Li₆¹⁷⁺ as a triangle with its edges' midpoints: a lower bound from the local energy of a combination of Slater functions

An electron moves around these fixed nuclei, with positions (x, y, z) in bohr:
  1: charge 3 at (1.39, 0, 0)
  2: charge 3 at (−0.69, 1.2, 0)
  3: charge 3 at (−0.69, −1.2, 0)
  4: charge 3 at (0.35, 0.6, 0)
  5: charge 3 at (−0.69, 0, 0)
  6: charge 3 at (0.35, −0.6, 0)
E is the ground-state energy. In atomic units, without the constant repulsion between the nuclei, H = −∇²/2 + V, where V is the sum over the nuclei of −(charge)/(distance from the nucleus). Write Δ for ∇².
A variational calculation with many Gaussians gives E ≈ −17.16 (computed). The task is to prove a lower bound without a basis set.

Terms that are alike share a coefficient, and are written as sums:
  Σ is over all the nuclei
  Σ_A is over nuclei 1, 2 and 3
  Σ_B is over nuclei 4, 5 and 6
  Σ_K is over the pairs (1, 4), (1, 6), (2, 4), (2, 5), (3, 5) and (3, 6), 1.2 apart
  Σ_L is over the pairs (4, 5), (4, 6) and (5, 6), 1.2 apart
  Σ_T is over the triples (1, 4, 6), (2, 4, 5) and (3, 5, 6)
  Σ_U is over the triple (4, 5, 6)
Inside a sum, a, b and d are the electron's distances from the first, second and third nucleus. So |∇a| = 1 and Δa = 2/a, and c = ∇a·∇b is the cosine of the angle between the directions to the two nuclei. Also r² = x² + y² + z².

For a positive function P, which may have cusps but no kink across a surface, the local energy of φ = P is
  W = Hφ/φ = V − ΔP/(2P).
For any state ψ, integration by parts gives ⟨ψ|H − W|ψ⟩ = ∫|∇ψ − ψ∇φ/φ|²/2 ≥ 0, so E ≥ inf W (Barta's inequality). If P is a linear combination of fixed functions, W ≥ a given bound is one linear constraint on the coefficients for each point, so the best bound comes from linear programs, and needs no integrals. Only a few constraints are active. Adding a multiple of f to P changes W at the rate ((V − W)f − Δf/2)/P. The sum of these rates, weighted by the active constraints' Lagrange multipliers, is the rate at which the best bound starts to change, so it gives the coefficient's sign. The exception is an f that outgrows P far away, as a negative coefficient would then make P negative. Limits are for ε → 0⁺. Where W diverges, the constraint is that its leading coefficient is not negative, and the rates are those of that coefficient. The rates use the printed coefficients. Multipliers and optimized values are only computed. The multipliers add up to 1, apart from those where W diverges, and negligible ones are left out. “Proved” means that P > 0 and W ≥ the bound were verified for all configurations by interval arithmetic on boxes, with 1/r as a coordinate far away, and with each pole bounded through its coefficient. Proved bounds are rounded down, and the gaps and their percentages come from the bounds and E as printed.

Far away, W tends to −k²/2 if P falls off as exp(−kr), so the bound can only approach E if k ≤ √(−2E) ≈ 5.86. Start with equal orbitals on all the nuclei, P = Σ(exp(−5.2a)). At a nucleus, W has a pole with coefficient 5.2/P minus the charge. For one nucleus of each kind:
  nucleus 1: P ≈ 1.004, coefficient 2.179
  nucleus 4: P ≈ 1.008, coefficient 2.159
No pole is negative, and E ≥ −25.6 is proved, which leaves a gap of 8.4 to the computed E. W is lowest at (0, 0, 0), 0.69 from nuclei 4, 5 and 6, which is constraint (1).

Each new term comes from a scan of simple ones, with exponents and constants sized from the variational calculation. Every candidate in turn is added, with all the coefficients roughly optimized, and is set aside if that fails or makes them very large. One of the rest is picked by how close its bound comes to the computed E, with a penalty for a long formula. The other candidates shown are sampled afterwards, favouring those that gain, but leaving out any that beat it or nearly tie. Pairs of the candidates shown are tried too, though some may be skipped. A pair is kept only if it looks clearly better than those tried that include the term picked and have no tiny coefficient. The search also tries dropping a term that it added earlier. These tries are reported only when they are adopted.

Round 1. About 70 candidates are tried for a term βf, including these:
  f = Σ_K((a + b)² exp(−2.6a − 2.6b)), Δf = Σ_K((4(a + b)/a − 5.2(a + b)²/a + 4(a + b)/b − 5.2(a + b)²/b + 4(1 + c) − 20.8(1 + c)(a + b) + 13.52(1 + c)(a + b)²) exp(−2.6a − 2.6b)). It outgrows P far away, so β ≥ 0.
  f = Σ_A(a³ exp(−5.2a)), Δf = Σ_A((12a − 41.6a² + 27.04a³) exp(−5.2a)). It outgrows P far away, so β ≥ 0.
  f = Σ_K(ab exp(−5a − 5b)), Δf = Σ_K((2a/b + 2b/a − 10a(2 + c) − 10b(2 + c) + 2c + 50ab(1 + c)) exp(−5a − 5b)).
  f = Σ_B(a² exp(−5.2a)), Δf = Σ_B((6 − 31.2a + 27.04a²) exp(−5.2a)). It outgrows P far away, so β ≥ 0.
  f = Σ_K((b − a) exp(−5.2b)), Δf = Σ_K((−2/a + 2/b − 10.4(b − a)/b + 10.4(c − 1) + 27.04(b − a)) exp(−5.2b)).
  f = Σ_L((a + b)² exp(−2.6a − 2.6b)), Δf = Σ_L((4(a + b)/a − 5.2(a + b)²/a + 4(a + b)/b − 5.2(a + b)²/b + 4(1 + c) − 20.8(1 + c)(a + b) + 13.52(1 + c)(a + b)²) exp(−2.6a − 2.6b)). It outgrows P far away, so β ≥ 0.
  f = Σ_L(exp(−4.16a − 1.04b) + exp(−1.04a − 4.16b)), Δf = Σ_L((−8.32/a − 2.08/b + 1.0816(17 + 8c)) exp(−4.16a − 1.04b) + (−2.08/a − 8.32/b + 1.0816(17 + 8c)) exp(−1.04a − 4.16b)).
With all the coefficients optimized again:
  f | rate at (1) | best β | bound
  Σ_K((a + b)² exp(−2.6a − 2.6b)) | 8.8 | 4.1 | −20.2
  Σ_A(a³ exp(−5.2a)) | 0.32 | 19 | −23.1
  Σ_K(ab exp(−5a − 5b)) | −0.016 | −6.9 | −25.5
  Σ_B(a² exp(−5.2a)) | 4.1 | 4.8 | −20.2
  Σ_K((b − a) exp(−5.2b)) | 3.5 | 0.30 | −23.8
  Σ_L((a + b)² exp(−2.6a − 2.6b)) | 17 | 3.5 | −19.5
  Σ_L(exp(−4.16a − 1.04b) + exp(−1.04a − 4.16b)) | 13 | 3.2 | −22.3
Keep Σ_L((a + b)² exp(−2.6a − 2.6b)), so that P = Σ(exp(−5.2a)) + β Σ_L((a + b)² exp(−2.6a − 2.6b)).
With β = 3.5, E ≥ −19.6 is proved, which leaves a gap of 2.4.
At the optimum, the active constraints are:
  (1) (−0.5, 0.86, 0), 0.39 from nucleus 2: multiplier 0.71
  (2) (0.24, 0.4, 0), 0.23 from nucleus 4: multiplier 0.29

Round 2. About 70 candidates are tried for a term γf, including these:
  f = Σ_B(a² exp(−5.2a)).
  f = Σ_T(abd exp(−1.8a − 1.8b − 1.8d)).
  f = Σ_B(a exp(−5.2a)), Δf = Σ_B((2/a − 20.8 + 27.04a) exp(−5.2a)).
  f = Σ_A(a exp(−5.2a)), Δf = Σ_A((2/a − 20.8 + 27.04a) exp(−5.2a)).
  f = Σ_T((a + b + d) exp(−1.8a − 1.8b − 1.8d)).
With all the coefficients optimized again:
  f | rates at (1), (2) | weighted sum | best γ | bound
  Σ_B(a² exp(−5.2a)) | 0.024, −0.26 | −0.058 | −3.4 | −19.41
  Σ_T(abd exp(−1.8a − 1.8b − 1.8d)) | 0.0521, −0.104 | 0.0068 | no gain (meaning under about 1% of what is left to gain)
  Σ_B(a exp(−5.2a)) | −0.155, 0.436 | 0.016 | no gain
  Σ_A(a exp(−5.2a)) | 1.1, −0.063 | 0.76 | 0.29 | −19.38
  Σ_T((a + b + d) exp(−1.8a − 1.8b − 1.8d)) | 0.88, −0.033 | 0.62 | 11 | −19.06
Keep Σ_T((a + b + d) exp(−1.8a − 1.8b − 1.8d)), so that P = Σ(exp(−5.2a)) + β Σ_L((a + b)² exp(−2.6a − 2.6b)) + γ Σ_T((a + b + d) exp(−1.8a − 1.8b − 1.8d)).
With γ = 10 and β = 0.1, E ≥ −19.07 is proved, which leaves a gap of 1.9.
At the optimum, the active constraints are:
  (1) (0.219, 0.373, 0), 0.26 from nucleus 4: multiplier 0.81
  (2) (0, 0, 0), 0.69 from nuclei 4, 5 and 6: multiplier 0.19

Round 3. So far k = 5.2. Try other values in P = Σ(exp(−ka)) + β Σ_L((a + b)² exp(−0.5ka − 0.5kb)) + γ Σ_T((a + b + d) exp(−ka/3 − kb/3 − kd/3)), with k/3 rounded up to two digits, optimizing the coefficients for each:
  k = 4.2: −19.26
  k = 4.6: −19.12
  k = 5: −19.11
  k = 5.2: −19.06
  k = 5.5: −19.04
  k = 5.8: set aside (meaning that the optimization failed, or made a coefficient far larger)
Keep k = 5.5, so that P = Σ(exp(−5.5a)) + β Σ_L((a + b)² exp(−2.75a − 2.75b)) + γ Σ_T((a + b + d) exp(−1.9a − 1.9b − 1.9d)).
With γ = 10 and β = 0.9, E ≥ −19.07 is proved, which leaves a gap of 1.9.

Round 4. About 70 candidates are tried for a term δf, including these:
  f = Σ_L(exp(−2.75a − 2.75b)), Δf = Σ_L((−5.5/a − 5.5/b + 15.125(1 + c)) exp(−2.75a − 2.75b)).
  f = Σ_U(abd exp(−1.9a − 1.9b − 1.9d)).
  f = Σ_K(exp(−1.1a − 4.4b)), Δf = Σ_K((−2.2/a − 8.8/b + 1.21(17 + 8c)) exp(−1.1a − 4.4b)).
  f = Σ_A(exp(−5.5a)/(2 + a)), Δf = Σ_A((−11/(a(2 + a)) + 30.25/(2 + a) − 2/(a(2 + a)²) + 11/(2 + a)² + 2/(2 + a)³) exp(−5.5a)).
With all the coefficients optimized again:
  f | best δ | bound
  Σ_L(exp(−2.75a − 2.75b)) | 2.2 | −18.35
  Σ_U(abd exp(−1.9a − 1.9b − 1.9d)) | −47 | −18.17
  Σ_K(exp(−1.1a − 4.4b)) | 8.1 | −18.95
  Σ_A(exp(−5.5a)/(2 + a)) | −1.3 | −19.02
Keep Σ_U(abd exp(−1.9a − 1.9b − 1.9d)), so that P = Σ(exp(−5.5a)) + β Σ_L((a + b)² exp(−2.75a − 2.75b)) + γ Σ_T((a + b + d) exp(−1.9a − 1.9b − 1.9d)) + δ Σ_U(abd exp(−1.9a − 1.9b − 1.9d)).
With δ = −50, γ = 4 and β = 8.7, E ≥ −18.19 is proved, which leaves a gap of 1.0.
At the optimum, the active constraints are:
  (1) (0.232, 0.394, 0), 0.24 from nucleus 4: multiplier 0.73
  (2) (−0.97, 0.87, 0), 0.43 from nucleus 2: multiplier 0.16
  (3) (0, 0, 2.79), 2.9 from nuclei 4, 5 and 6: multiplier 0.11

Round 5. About 70 candidates are tried for a term ηf, including these:
  f = Σ_B(a² exp(−10a)), Δf = Σ_B((6 − 60a + 100a²) exp(−10a)).
  f = Σ_K(exp(−2.75a − 2.75b)/(a + b)), Δf = Σ_K((−5.5/(a(a + b)) − 5.5/(b(a + b)) + 15.125(1 + c)/(a + b) − 2/(a(a + b)²) − 2/(b(a + b)²) + 11(1 + c)/(a + b)² + 4(1 + c)/(a + b)³) exp(−2.75a − 2.75b)).
  f = Σ_K(a exp(−5.5b)), Δf = Σ_K((2/a − 11a/b + 30.25a − 11c) exp(−5.5b)).
  f = Σ_K((b² − a²) exp(−10b)), Δf = Σ_K((20a²/b − 60b − 100a² + 40ac + 100b²) exp(−10b)).
With all the coefficients optimized again:
  f | rates at (1), (2), (3) | weighted sum | best η | bound
  Σ_B(a² exp(−10a)) | 0.062, −0.0071, −0.0000070 | 0.044 | 4.3 | −18.00
  Σ_K(exp(−2.75a − 2.75b)/(a + b)) | −0.108, 0.451, −0.00519 | −0.0073 | no gain
  Σ_K(a exp(−5.5b)) | 0.35, −0.56, 0.032 | 0.17 | 0.33 | −18.14
  Σ_K((b² − a²) exp(−10b)) | 3.0, 0.047, 0.0000030 | 2.2 | 0.056 | −18.05
Keep Σ_B(a² exp(−10a)), so that P = Σ(exp(−5.5a)) + β Σ_L((a + b)² exp(−2.75a − 2.75b)) + γ Σ_T((a + b + d) exp(−1.9a − 1.9b − 1.9d)) + δ Σ_U(abd exp(−1.9a − 1.9b − 1.9d)) + η Σ_B(a² exp(−10a)).
With η = 4, δ = −43, γ = 5 and β = 7.6, E ≥ −18.01 is proved, which leaves a gap of 0.85.

So far, P = Σ(exp(−5.5a)) + 7.6 Σ_L((a + b)² exp(−2.75a − 2.75b)) + 5 Σ_T((a + b + d) exp(−1.9a − 1.9b − 1.9d)) − 43 Σ_U(abd exp(−1.9a − 1.9b − 1.9d)) + 4 Σ_B(a² exp(−10a))
gives E ≥ −18.01. The gap is 5.0% of the binding energy, −E.

The search went further. Those steps are left out, as each gained little or was not proved, but they did lead to a better bound. The best one proved is E ≥ −17.82, which leaves a gap of 0.66, and comes from
  P = Σ(exp(−5.5a)) + 6.7 Σ_L((a + b)² exp(−2.75a − 2.75b)) + 3.3 Σ_T((a + b + d) exp(−1.9a − 1.9b − 1.9d)) − 20 Σ_U(abd exp(−1.9a − 1.9b − 1.9d)) + 5 Σ_B(a² exp(−10a)) − 0.24 Σ_A(exp(−5.5a)/(0.5 + a)) + 15 Σ_L(exp(−5a − 5b)).